Sum-rule bounds on the Van Vleck susceptibility of methyllithium

Methyllithium, H₃CLi, has C–Li in that order along the threefold axis z, and one H in the yz plane. It has C–H = 1.11 Å, C–Li = 1.97 Å and ∠HCLi = 113°. Ĥ is the Coulomb Hamiltonian of 8 electrons (4 more are frozen) in 8 orbitals: 3a₁² 1e⁴ 4a₁² of Hartree–Fock (RHF) in aug-cc-pVDZ, and the 4 virtual combinations spanning their coupled response to a magnetic field along z. Its rounded integrals define a finite-basis problem, not the continuum one. Energies are in Eh, with totals counted from E(RHF) = −47.023 Eh. The Fock levels are 3a₁ −0.820 (53% on C), 1e −0.448 (53% on C), 4a₁ −0.286 (78% on C), v₁ 0.468, v₂ 0.565 and v₃ 1.970. Percentages are uncertified weights of orbitals on sets of like atoms and, below, of vectors in excitations i → a of the RHF determinant (only the largest are listed).

ψ is the lowest of 900 ¹A′ states (in Cs). An excited state n, at ω above it, has strength s = |⟨n|L_z|ψ⟩|², with the electrons' angular momentum taken about the centre of nuclear charge. Bound ξ_zz = ½Σs/ω in atomic units, from the sums m_k = Σsωᵏ, which are expectation values in ψ, and a sharp floor under ω. Bounds are rounded outwards. Widths are taken from the printed bounds; other table entries, intermediate steps and diagnostics use unrounded values.

L_z takes ψ into 864 excited ¹A″ states, as 81% 1e → v₁ and 12% 3a₁ → v₃. The lowest (98% 4a₁ → v₁) has ω ≥ Δ = 0.451. Both ψ and Δ come from an untimed diagonalization, and are then verified. The sums are m₀ = 2.62718, m₁ = 2.14967, m₂ = 2.66699 and m₃ = 4.85036. Putting every ω at Δ gives Unsöld's ξ_zz ≤ ½m₀/Δ = 1.3136/0.451 ≈ 2.92. The mean is a₁ = m₁/m₀ = 0.81824, so by convexity ξ_zz ≥ 1.3136/0.81824 ≈ 1.60. With the variance b₁² = m₂/m₀ − a₁² ≈ 0.34563, the worst case is a 2×2 matrix with elements a₁, b₁ and a* that has one level at Δ. That needs a* = 0.451 + 0.34563/(0.81824 − 0.451) ≈ 1.392, so ξ_zz ≤ 1.3136/(0.81824 − 0.34563/1.392) ≈ 2.31. From m₃ the true element is a₂ ≈ 2.120, and 1.3136/(0.81824 − 0.34563/2.120) ≈ 2.004 is a lower bound again. In general the sums through m_2k fix k Lanczos steps, and ξ_zz = ½m₀/(a₁ − b₁²/(a₂ − b₂²/…)). As the derivatives of 1/ω alternate in sign, this is too low when cut off after a_k (Gauss), and too high when closed by the a* that puts a pole at Δ (Radau):
k | a_k | b_k | a* | ξ_zz ≥ | ≤ | width/middle
1 | 0.8182 | 0.5879 | 1.392 | 1.60 | 2.31 | 36%
2 | 2.120 | 0.3156 | 0.5878 | 2.004 | 2.050 | 2.3%
3 | 2.216 | 0.8067 | 0.8506 | 2.0156 | 2.0217 | 0.30%
4 | 2.681 | 1.230 | 1.278 | 2.0170 | 2.0185 | 0.074%
5 | 3.690 | 1.383 | 1.244 | 2.01733 | 2.01764 | 0.015%

The 5 steps take 5 ms. At k = 2, Gauss puts the rounded strengths 2.288 at 0.592 and 0.339 at 2.346, and Radau 0.758 at 0.451, 1.557 at 0.681 and 0.312 at 2.394. The uncertified spectrum's main lines are 2.22 at 0.581 (98% 1e → v₁), 0.0847 at 1.933 (95% 4a₁ → v₃) and 0.219 at 2.383 (85% 3a₁ → v₃). Radau's pole at Δ gives 41% of its bound, but that level is dark. The upper side has 72% of the unrounded slack.

For comparison, coupled Hartree–Fock with all electrons and all of aug-cc-pVDZ gives ξ_zz = 2.08 (uncertified).

Changing C–Li from 1.97 Å, with new orbitals:
C–Li | Δ | m₀ | a₁ | b₁ | ξ_zz at k = 1 | at k = 5
1.70 Å | 0.446 | 2.613 | 0.8182 | 0.591 | [1.59, 2.31] | [2.01382, 2.01413]
2.30 Å | 0.450 | 2.635 | 0.8207 | 0.587 | [1.60, 2.31] | [2.01114, 2.01143]
2.70 Å | 0.445 | 2.635 | 0.8224 | 0.584 | [1.60, 2.32] | [1.99850, 1.99878]
3.20 Å | 0.439 | 2.628 | 0.8228 | 0.580 | [1.59, 2.32] | [1.98242, 1.98270]

So ξ_zz is higher at 1.97 Å than at any other value shown.